Ising model on the sawtooth chain: how to share the energy among clusters

The infinite sawtooth chain has sites (0,0) of type A and (1,1) of type B, repeated with period (2,0), with metric R² = x² + y². Each site has a spin σ = ±1, and H = Σ J σᵢσⱼ, counting each pair once, with couplings labelled by symmetry class.

class | R² | example | pairs per site
1 | 2 | (0,0) to (1,1), A–B | 1
2 | 4 | (0,0) to (2,0), A–A | 1/2
3 | 10 | (0,0) to (3,1), A–B | 1

Bound the ground-state energy per site, E₀, for (J₁, J₂, J₃) = (−4, 2, 1), (3, 1, −1) and (5, −2, −2).

With spatial averages C = ⟨σᵢσⱼ⟩, the energy per site is E = J₁C₁ + (1/2)J₂C₂ + J₃C₃. If a cluster's energy ε averages to E over its symmetry images, then E₀ ≥ min ε. Equal shares divide each coefficient by the number of such terms in the cluster. Optimized shares, from a linear program, move weight between terms that are congruent under the lattice's symmetries. Consistent marginals also allow differences of congruent products that are not in H, which average to zero too. Every bound is checked exactly on all states. The clusters need not be nested, and a site's letter also stands for its value.

sites | cluster | terms in C₁, C₂, C₃ | states up to symmetry
4 | a (0,0), b (2,0), c (−1,1), d (3,1) | 2, 1, 2 | 10
5 | a (−2,0), b (0,0), c (2,0), d (−1,1), e (1,1) | 4, 2, 2 | 20
7 | a (−2,0), b (0,0), c (2,0), d (4,0), e (−1,1), f (1,1), g (3,1) | 6, 3, 4 | 72
9 | a (−2,0), b (0,0), c (2,0), d (4,0), e (−3,1), f (−1,1), g (1,1), k (3,1), l (5,1) | 8, 3, 6 | 272
11 | a (−4,0), b (−2,0), c (0,0), d (2,0), e (4,0), f (6,0), g (−3,1), k (−1,1), l (1,1), m (3,1), o (5,1) | 10, 5, 8 | 1056

The 5-site cluster can be checked by hand. The table below lists its states up to symmetry and a flip of all spins, with their sums of the terms in C₁, C₂, C₃, and their energies.
For (−4, 2, 1), equal shares for (C₁, C₂, C₃) are (−1, 1/2, 1/2), which gives ε₁ ≥ −3. Adding (1/6)(ad + ce) − (1/6)(bd + be), which averages to 0, gives ε₁′ ≥ −8/3.
For (3, 1, −1), equal shares are (3/4, 1/4, −1/2), which gives ε₂ ≥ −5/2. Adding −(1/6)(ad + ce) + (1/6)(bd + be), which averages to 0, gives ε₂′ ≥ −13/6.
For (5, −2, −2), equal shares are (5/4, −1/2, −1), which gives ε₃ ≥ −9/2. Adding −(1/4)(ad + ce) + (1/4)(bd + be), which averages to 0, gives ε₃′ ≥ −4.

abcde | sums of its terms | 2ε₁ | 3ε₁′ | 4ε₂ | 6ε₂′ | 4ε₃ | ε₃′
+++++ | 4, 2, 2 | −4 | −6 | 10 | 15 | 8 | 2
++++− | 0, 2, 0 | 2 | 3 | 2 | 3 | −4 | −1
+++−− | −4, 2, −2 | 8 | 12 | −6 | −9 | −16 | −4
++−++ | 2, 0, 0 | −4 | −7 | 6 | 11 | 10 | 3
++−+− | 2, 0, −2 | −6 | −8 | 10 | 13 | 18 | 4
++−−+ | −2, 0, 2 | 6 | 8 | −10 | −13 | −18 | −4
++−−− | −2, 0, 0 | 4 | 7 | −6 | −11 | −10 | −3
+−+++ | 0, −2, 2 | 0 | 2 | −6 | −13 | −4 | −2
+−++− | 0, −2, 0 | −2 | −3 | −2 | −3 | 4 | 1
+−+−− | 0, −2, −2 | −4 | −8 | 2 | 7 | 12 | 4

For (−4, 2, 1), take σ = −1 only where x ≡ 0, 1, 2 mod 6 (6-site cell). Its moments (C₁, C₂, C₃) are (1/3, −1/3, −1), so E₀ ≤ −8/3. The table gives a lowest state of each cluster under equal shares, and its lower bounds. Gaps, in brackets, are relative to the ordering energy (a uniformly random configuration’s energy minus this one’s), 8/3. Consistent marginals gain nothing over optimized shares on these clusters. An entry “same” repeats the bound to its left.

sites | lowest state | equal | optimized
4 | +−+− | −6 (125%) | same
5 | ++−+− | −3 (13%) | −8/3
7 | ++−−++− | −17/6 (6.3%) | −8/3
9 | +−−+++−++ | −10/3 (25%) | −8/3
11 | ++−++−+−−+− | −14/5 (5.0%) | −8/3

So E₀ = −8/3. On 5 sites equal shares pick ++−+−, which, averaged over the cluster's symmetries, gives ⟨bd⟩ = 0 but ⟨ad⟩ = 1, although these are congruent.

For (3, 1, −1), take σ = +1 only where x ≡ 0 mod 3 (6-site cell). Its moments are (−1/3, −1/3, 1), so E₀ ≤ −13/6. Gaps, in brackets, are relative to the ordering energy, 13/6. Consistent marginals gain nothing over optimized shares on these clusters.

sites | lowest state | equal | optimized
4 | +−−+ | −9/2 (108%) | same
5 | ++−−+ | −5/2 (15%) | −13/6
7 | ++−−−++ | −7/3 (7.7%) | −13/6
9 | +−−+−−+−− | −8/3 (23%) | −13/6
11 | ++−++−−++−+ | −23/10 (6.2%) | −13/6

So E₀ = −13/6.

For (5, −2, −2), take σ = −1 on type A and σ = +1 on type B. Its moments are (−1, 1, −1), so E₀ ≤ −4. Gaps, in brackets, are relative to the ordering energy, 4. Consistent marginals gain nothing over optimized shares on these clusters.

sites | lowest state | equal | optimized
4 | +−−+ | −6 (50%) | same
5 | ++−−+ | −9/2 (13%) | −4
7 | ++−−−++ | −14/3 (17%) | −4
9 | +−−+−−+−− | −25/6 (4.2%) | −4
11 | +++−++−−++− | −21/5 (5.0%) | −4

So E₀ = −4.

The linear programs for the two largest clusters took 0.1 s on 9 sites and 0.7 s on 11 sites.